Moment hierarchy for the transverse-field Ising antiferromagnet on the line graph of the NbO net, J = (1, 1), h = 1.2

Spins 1/2 with Pauli matrices X, Y, Z sit on the infinite line graph of the NbO net (a site on each of its bonds, with two sites joined if those bonds meet). Its 3D cell has six sites (A1 to A6), and A4(−1,−1,−1) is A4 shifted by (−1,−1,−1) cells. Each cell's 18 bonds form two symmetry classes:
class 1, J₁ = 1: A1–A2, A1–A3, A1–A4, A1–A5, A2–A4(−1,−1,−1), A2–A5(0,−1,0), A2–A6(−1,−1,0), A3–A4(−1,0,0), A3–A5(0,0,1), A3–A6(−1,−1,0), A4–A6, A5–A6 (making a connected net)
class 2, J₂ = 1: A1–A6, A1–A6(−1,−1,0), A2–A3, A2–A3(0,−1,−1), A4–A5, A4–A5(1,0,1) (making chains)
H = Σ J ZᵢZⱼ − h Σ Xᵢ counts each bond once, with h = 1.2. Bound the ground-state energy per site, e.

Bounds and proved ranges are rounded outwards (lower ends down, upper ends up), and a tiny safety margin can shift even round values. Gaps and percentages come from the printed numbers.

Let z₁, z₂ be the means of ⟨ZZ⟩ over each class and x that of ⟨X⟩ over the sites. Then e = 2z₁ + z₂ − 1.2 x. Squares give a first bound. Products are symmetrized, so that anticommuting strings cancel, and a string outside H is bounded by ±1.
Call A1 site 0 and A2, A3, A4, A5, A6, A6(−1,−1,0) sites 1 to 6, with T₁ = Z₀Z₁+Z₀Z₂+Z₀Z₃+Z₀Z₄, T₂ = Z₀Z₅+Z₀Z₆ and T₃ = X₀. For V = −1.75 − 0.35 T₁ − 0.35 T₂ + T₃,
  0 ≤ V² = 3.0625 + 1.225 T₁ + 1.225 T₂ − 3.5 T₃ + 0.1225 T₁² + 0.245 T₁T₂ − 0.7 T₁T₃ + 0.1225 T₂² − 0.7 T₂T₃ + T₃².
On average T₁ = 4z₁, T₂ = 2z₂, T₃ = x, T₁² ≤ 12 + 4z₂, T₁T₂ ≤ 4 + 4z₁, T₁T₃ = 0, T₂² ≤ 4, T₂T₃ = 0 and T₃² = 1, so 5.88 z₁ + 2.94 z₂ − 3.5 x ≥ −7.0025.
Multiplying by 0.3401 gives e ≥ −2.38156 + R, with the remainder R = 0.00022 z₁ + 0.00011 z₂ − 0.00965 x (rounded away from zero). Since z₁ ≥ −1, z₂ ≥ −1 and x ≤ 1, R ≥ −0.00998. So e ≥ −2.3916.

Any state bounds e from above. These repeat a unit along the given cell vectors, perhaps with commuting or disjoint gates on top, so that interval arithmetic can evaluate them on the infinite lattice.
optimized unit | repeated by | e ≤
six unentangled spins | (1,0,0) (0,1,0) (0,0,1) | −1.36 + 10⁻⁶
six spins with 18 commuting gates exp(−iθSᶻSᶻ), one a bond, in local axes | (1,0,0) (0,1,0) (0,0,1) | −1.5113
one 16-site and one 2-site cluster | (1,1,2) (1,0,0) (0,1,−1) | −1.4318
one 14-site and one 4-site cluster joined by four 4-site gates | (1,1,−1) (1,0,1) (0,1,1) | −1.5287

The matrix ⟨P†Q⟩ over any list of operators is positive semidefinite in every state. A ground state averaged over symmetries keeps its energy, so entries can be equated under translations and 48 point operations, and many vanish or coincide by spin symmetries and time reversal. Optimizing over the remaining entries, or moments, is a semidefinite program, whose dual certificate is verified in interval arithmetic. The list is centred on A1, with 1 included, and reach is the sum of an operator's sites' distances from the centre, in bonds. For example, with A1, A2, A6, A3 as sites 0 to 3, the matrix's real part includes
P \ Q | Z₀ | Z₁ | Z₂ | Z₃ | iY₀
Z₀ | 1 | z₁ | z₂ | z₁ | x
Z₁ | z₁ | 1 | ⟨Z₁Z₂⟩ | z₂ | 0
Z₂ | z₂ | ⟨Z₁Z₂⟩ | 1 | ⟨Z₁Z₂⟩ | 0
Z₃ | z₁ | z₂ | ⟨Z₁Z₂⟩ | 1 | 0
iY₀ | x | 0 | 0 | 0 | 1

rung | operators added (how many) | moments | e ≥ | relative gap to −1.5287 | uncertified z₁, z₂, x | seconds
1 | X, Y, Z to reach 1 (21); H's own bond strings to reach 1 (6) | 22 | −1.6109 | 5.4% | −0.22, −0.22, 0.79 | <0.1
2 | X, Y, Z to reach 2 (75); H's own bond strings to reach 3 (30) | 165 | −1.5906 | 4.0% | −0.22, −0.22, 0.78 | <0.1
3 | other Pauli strings on bonds to reach 2 (96) | 469 | −1.5626 | 2.2% | −0.20, −0.20, 0.81 | 0.3
4 | products of spins two steps apart to reach 2 (243) | 1341 | −1.5599 | 2.0% | −0.20, −0.20, 0.81 | 3
5 | other Pauli strings on bonds to reach 3 (240); three-spin products to reach 2 (405) | 3562 | −1.5562 | 1.8% | −0.19, −0.19, 0.82 | 44
Three-spin products live on connected triples.

Starting from rung 4's −1.5599, each group of operators is either dropped or extended by one shell, and the extensions' gains were used to choose rung 5:
operators | e ≥ if dropped | next reach (how many) | moments | e ≥ if extended
X, Y, Z | −1.5679 | 3 (225) | 2389 | −1.5584
H's own bond strings | −1.5605 | 4 (48) | 1558 | −1.5598
other Pauli strings on bonds | −1.5766 | 3 (240) | 2346 | −1.5579
products of spins two steps apart | −1.5626 | not run | – | –
three-spin products | absent | 2 (405) | 1681 | −1.5578
Dropping other Pauli strings on bonds costs most, 0.0167 or 54% of that rung's gap.

Rung 5 raises the −2.3916 worked out above to −1.5562, with a separate certificate that isn't printed. So −1.5562 ≤ e ≤ −1.5287, which is 0.1687 to 0.1962 below the unentangled state's −1.36. Minimizing and maximizing a mean under rung 4 and e ≤ −1.5287 bounds it too.
symmetry-averaged mean | rung 5, uncertified | best trial state | proved range
z₁ | −0.191 | −0.171 | −0.374 to −0.078
z₂ | −0.191 | −0.163 | −0.456 to 0.114
x | 0.819 | 0.853 | 0.673 to 0.910
ZZ on A1–A2(0,1,0) (2 steps) | 0.049 | not run | −0.043 to 0.256
ZZ on A1–A2(1,1,0) (2 steps) | 0.049 | not run | −0.190 to 0.211
ZZ on A1–A6(−1,0,0) (3 steps) | −0.003 | not run | −0.399 to 0.363
ZZ on A1–A1(1,0,0) (3 steps) | −0.023 | not run | not run
ZZ on A1–A2(1,0,1) (4 steps) | 0.016 | not run | not run

At other values of h, rung 4 and a state with commuting gates, its repeating unit and angles chosen afresh for each row, give these bounds, beside the rung's uncertified means:
h | e ≥ | e ≤ | relative gap | z₁ | z₂ | x | ZZ on A1–A2(0,1,0)
0.45 | −1.0698 | −1.0521 | 1.7% | −0.30 | −0.30 | 0.37 | 0.10
0.7 | −1.1951 | −1.1324 | 5.5% | −0.26 | −0.26 | 0.61 | 0.08
0.95 | −1.3653 | −1.2951 | 5.4% | −0.22 | −0.22 | 0.74 | 0.06
1.45 | −1.7688 | −1.7333 | 2.0% | −0.18 | −0.18 | 0.86 | 0.04
1.7 | −1.9868 | −1.9599 | 1.4% | −0.16 | −0.16 | 0.89 | 0.04
2.2 | −2.4395 | −2.4228 | 0.69% | −0.14 | −0.14 | 0.92 | 0.03